Closed-form bounds for the cinnamyl radical in the Hubbard model

The molecule is C₉H₉, with the SMILES [CH2]C=Cc1ccccc1. Its nine carbons, numbered in that order, have one π orbital each, and the nine bonds are 1–2–…–9 and 4–9. The Hamiltonian is H = −t Σ hᵢⱼ + U Σ nᵢ↑nᵢ↓, where hᵢⱼ = Σσ (c†ᵢσ cⱼσ + h.c.) hops along a bond. Here t = 1 and U = 2, so energies are in units of t.

We bracket E₀, the lowest energy of this finite lattice model with nine π electrons, from the bond graph and its spectrum. Working figures are rounded, while bounds come from interval arithmetic.

Bounds are rounded outwards (lower ones down, upper ones up), and working figures to the nearest. Gaps and percentages come from the printed bounds.

The graph is bipartite, with the five atoms 1, 3, 5, 7 and 9 on one sublattice and four on the other, so by Lieb's theorem the ground state has spin 1/2. Its adjacency matrix A has one zero eigenvalue, and the others are ±x, where y = x² solves y⁴ − 9y³ + 26y² − 29y + 11 = 0. So x = 2.1490, 1.5434 and 1 (twice). Dropping the repulsion gives E₀ ≥ −2Σx ≥ −11.385.

Langer and Mattis's bound splits H − 4.5 by spin, into two copies of Tσ + 0.5Σsᵢ(nᵢσ − ½), where Tσ is one spin's hopping and sᵢ = 2nᵢ,−σ − 1 = ±1 is conserved. With s the diagonal matrix of those signs, each is at least −½tr√(A² + 0.25 − 0.5(As + sA)). Changing sign on one sublattice reverses only the last term, so by concavity it can be dropped:
E₀ ≥ 4.5 − tr√(A² + 0.25) ≈ 4.5 − 2(2.2064 + 1.6224 + 2×1.1180) − 0.5 = −8.1296, and the certified bound is E₀ ≥ −8.130.

Counting closed walks avoids the eigenvalues. From tr A² = 18, Jensen's inequality gives E₀ ≥ 4.5 − 9√(2 + 0.25) ≥ −9.000. The graph has nine bonds, 10 two-bond paths, 11 three-bond paths, one three-armed star and one 6-cycle, so tr A⁴ = 2×9 + 4×10 = 58 and tr A⁶ = 2×9 + 12×10 + 6×11 + 12×1 + 12×1 = 228. The Gauss rule with these moments of y = x² has nodes at the roots of 99y² − 504y + 370, 0.88957 and 4.20134, with weights 5.98231 and 3.01769. It can only overestimate √(y + 0.25), whose fourth derivative is negative, so E₀ ≥ −8.253, which recovers 86% of the 0.870 that Jensen lost.

For upper bounds, let the two spins fill the negative levels of −A with opposite staggered potentials ±Δ. At Δ = 0.3, with ω = √(x² + Δ²), each eigenvalue ±x contributes −x²/ω to the hopping energy and Δ/ω to the total staggered moment.

x | eigenvalues | ω | x²/ω | Δ/ω
2.1490 | 2 | 2.170 | 2.128 | 0.138
1.5434 | 2 | 1.572 | 1.515 | 0.191
1.0000 | 4 | 1.044 | 0.958 | 0.287
0.0000 | 1 | 0.300 | 0.000 | 1.000

The hopping energy is −11.118, and the moment per atom is m = 0.3118. Each atom's double occupancy is (1 − mᵢ²)/4, and uneven moments only lower the total, so this spin-density wave's repulsion is at most 4.5(1 − m²) ≈ 4.063, and E₀ ≤ −7.055. A self-consistent unrestricted determinant reaches −7.125, with |n↑ − n↓| = 0.62 (1), 0.51 (3), 0.31 (2), 0.21 (5, 9), 0.19 (7) and 0.14 (4, 6, 8) on the atoms in brackets.

A product of singlets puts the six-electron ground state on the hexagon {4, 5, 6, 7, 8, 9} (at most −5.4094) and the two-electron one on 2–3 (1 − √5 = −1.2361), and leaves one electron on atom 1. The other two bonds average to zero, so E₀ ≤ −6.645.

With the unrestricted determinant, −8.130 ≤ E₀ ≤ −7.125, a gap of 14% of that state's binding energy from separate atoms. Redoing the closed-form constructions at other U gives:

U | E₀ ≥ | ≤ spin-density wave | ≤ product of singlets | gap to the best of these
0.5 | −10.434 | −10.275 | −9.040 | 1.5%
1 | −9.577 | −9.176 | −8.162 | 4.4%
4 | −6.076 | −4.195 | −4.497 | 35%
8 | −3.869 | −2.208 | −2.520 | 54%
16 | −2.149 | −1.119 | −1.306 | 65%